Two electrons on a sphere around a magnetic monopole, between two solvable couplings

Two electrons on a sphere that is pierced evenly by one flux quantum have H = ½(π₁² + π₂²) + V, with V = 17/r along the chord r, for unit radius. For a radius of 17 bohr the energy is E/289 hartree. The π are kinetic momenta, every Landau level is kept, and there is no Zeeman term. E is the lowest level with total angular momentum 0, whose states are spatially antisymmetric.

Bounds are rounded outwards (lower ones down, upper ones up), and λ's fraction of the way between the solvable couplings is rounded down. Relative errors come from the printed numbers.

Write the state as f(r) times the free state in the lowest Landau level. On f, H = 1/2 + K + V, and means ⟨…⟩ have the weight r³ on [0, 2]. Here Krᵏ = ¼k(k + 4) rᵏ − k(k + 2) rᵏ⁻². With V = λ/r and ε = E − 1/2, f = Σcₖrᵏ needs k(k + 2)cₖ = λcₖ₋₁ + [¼(k − 2)(k + 2) − ε]cₖ₋₂, with c₀ = 1.

To end at degree 4 the series needs ε = 8, and then c₁ = (1/3)λ, c₂ = −1 + (1/24)λ², c₃ = −(13/60)λ + (1/360)λ³, c₄ = 5/24 − (17/960)λ² + (1/8640)λ⁴ and c₅ = (193/8400)λ − (73/100800)λ³ + (1/302400)λ⁵. The largest zero of c₅, λ² = 219/2 + √(20169/4), λ ≈ 13.43536, gives the nodeless ground state f ≈ 1 + 4.478r + 6.521r² + 3.826r³ + 0.7831r⁴.

To end at degree 5 the series needs ε = 45/4, and then c₁ = (1/3)λ, c₂ = −45/32 + (1/24)λ², c₃ = −(91/288)λ + (1/360)λ³, c₄ = 495/1024 − (95/3456)λ² + (1/8640)λ⁴, c₅ = (7309/107520)λ − (109/86400)λ³ + (1/302400)λ⁵ and c₆ = −2145/65536 + (152231/46448640)λ² − (283/8294400)λ⁴ + (1/14515200)λ⁶. The largest zero of c₆, λ ≈ 19.24107, gives likewise f ≈ 1 + 6.414r + 14.02r² + 13.71r³ + 6.170r⁴ + 1.042r⁵.

ε(λ) is concave, being a minimum of linear functions, and λ = 17 lies at least 0.61398 of the way from 13.43536 to 19.24107, so ε ≥ 8 + 0.61398 × 13/4 ≥ 9.9954. The two exact states, used as trial states, give the tangents 8 + 3.56464 × 0.565135 ≤ 10.0146 and 45/4 − 2.24107 × 0.555252 ≤ 10.0057, whose slopes are their means of 1/r.

At λ = 17 itself, take ε = 9.93, the best from a scan, and stop at degree 5, working with exact coefficients and rounding only for display:
f ≈ 1 + (17/3)r + 10.800r² + 8.9614r³ + 3.2290r⁴ + 0.37011r⁵
(K + V − 9.93)f ≈ 0.05996r⁴ + 0.4886r⁵.
Both are positive, so Barta gives ε ≥ 9.93.
With 10.6 and degree 4:
f ≈ 1 + (17/3)r + (643/60)r² + (646/75)r³ + 2.7075r⁴
(K + V − 10.6)f ≈ −0.05383r³ − 7.040r⁴.
Their signs differ everywhere, so the mean energy is lower and ε ≤ 10.6.

⟨Krᵏ⟩ = 0 and ⟨r⟩ = 8/5 give ⟨r²⟩ = 8/3, ⟨r³⟩ = 32/7, ⟨r⁴⟩ = 8, ⟨r⁵⟩ = 128/9, ⟨r⁶⟩ = 128/5, ⟨r⁷⟩ = 512/11 and ⟨r⁸⟩ = 256/3, and so on. So Barta's unrounded f has ⟨f²⟩ ≈ 14772, mean 9.93 + 0.07211859 and variance 0.0001716. The series ends at degree 6 with one change of sign at λ ≈ 16.09, where the second level is therefore at least 15, and it rises with λ, so Temple subtracts 0.0001716/(15 − 10.00211859).

Against the estimate ε ≈ 10.00208799 from 14 powers:
method | ε | relative error
chord | ≥ 9.9954 | 0.067%
series of degree 5 | ≥ 9.93 | 0.72%
Temple | ≥ 10.0020842 | 3.8×10⁻⁵%
better tangent | ≤ 10.0057 | 0.036%
series of degree 4 | ≤ 10.6 | 6.0%
mean of Barta's f | ≤ 10.002119 | 0.00031%
Hence 10.5020842 ≤ E ≤ 10.502119.